Stability against breakup of p π⁺ d̄ μ⁻

Four point charges move in continuous three-dimensional space, with H = Σ pᵢ²/2mᵢ + Σᵢ<ⱼ qᵢqⱼ/rᵢⱼ and ħ = 1. Particles 1 to 4 are d̄, p, π⁺, μ⁻, with charges −1, +1, +1, −1 and masses 17.75, 8.88, 1.321, 1 in muon masses, so that energies are in muonic hartree. Only Coulomb forces act, and nothing decays. E is the bottom of the spectrum, at zero total momentum. Labels such as 12 name groups of particles. Is there a bound state, and by how much?

All bounds are rounded outwards (lower ones down, upper ones up). Percentages come from the printed numbers and, except the first trial function's, are rounded down.

By the HVZ theorem the continuum starts at the lowest breakup into two fragments. A trial energy proves binding only against lower bounds on those. A fragment with no attraction counts as 0, and a pair with attraction −g/r and ν = 1/mᵢ + 1/mⱼ has −g²/(2ν). Triples are bounded below by a verified local energy (Barta) or by their pairs. Upper bounds come from Gaussians or from their own breakups. Rounded outwards:
12 (d̄ p): g = 1, ν = 1/17.75 + 1/8.88, energy [−2.959445, −2.959444]
13 (d̄ π⁺): g = 1, ν = 1/17.75 + 1/1.321, energy [−0.614749, −0.614748]
24 (p μ⁻): g = 1, ν = 1/8.88 + 1, energy [−0.449393, −0.449392]
34 (π⁺ μ⁻): g = 1, ν = 1/1.321 + 1, energy [−0.284576, −0.284575]
123 (d̄ p π⁺): [−2.964680, −2.959444], not shown to be below its pair 12
124 (d̄ p μ⁻): [−2.965200, −2.959444], not shown to be below its pair 12
134 (d̄ π⁺ μ⁻): [−0.615650, −0.614748], not shown to be below its pair 13
234 (p π⁺ μ⁻): [−0.450285, −0.449392], not shown to be below its pair 24

The breakups are:
fragments | their charges | energy
12 + 34 | 0, 0 | [−3.244021, −3.244019]
124 + 3 | −1, +1 | [−2.965200, −2.959444]
123 + 4 | +1, −1 | [−2.964680, −2.959444]
13 + 24 | 0, 0 | [−1.064142, −1.064140]
134 + 2 | −1, +1 | [−0.615650, −0.614748]
234 + 1 | +1, −1 | [−0.450285, −0.449392]
14 + 23 | −2, +2 | 0
The lowest is 12 + 34.

A first trial function is exp(−Σ aᵢⱼrᵢⱼ²), with a₁₂ = 9.9, a₁₃ = 0.0029, a₂₄ = 0.0015, a₃₄ = 0.091 and the rest zero. Its kinetic energy is (3/2)Σaν ≈ (3/2)(9.9 × 0.1690 + 0.0029 × 0.8133 + 0.0015 × 1.113 + 0.091 × 1.757) ≈ 2.76. Each ⟨1/r⟩ is √(8/(πΩ)), where Ω is the pair's resistance in a network of conductances aᵢⱼ: Ω₁₂ = 0.1010, Ω₁₃ = 228.5, Ω₁₄ = 232.0, Ω₂₃ = 228.6, Ω₂₄ = 232.0, Ω₃₄ = 10.87. The potential energy is −5.021 − 0.1056 + 0.1048 + 0.1055 − 0.1048 − 0.4840 ≈ −5.51. The total, about −2.75, is 15% short of −3.244021.

Sums of such Gaussians, with every aᵢⱼ locally optimized as a random search adds terms, under a growing cap on their widths, give in ball arithmetic the upper bounds U. Margins are relative, and rounded down.
Gaussians | U | margin below −3.244021 | seconds
1 | −2.7506 | −15.3% | 0.08
3 | −3.1809 | −1.95% | 0.3
8 | −3.2361 | −0.245% | 0.8
20 | −3.243314 | −0.0218% | 1.7
60 | −3.243901 | −0.00370% | 3.8
200 | −3.243957 | −0.00198% | 14

The best U stays 6.2×10⁻⁵ above the fragments' upper bound, with ⟨r₂₄⟩ = 94 in the last trial state. So no binding is found, though these bounds don't exclude it. A separate splitting of H into triples gives E ≥ −3.254, so the binding energy is at most 0.00999.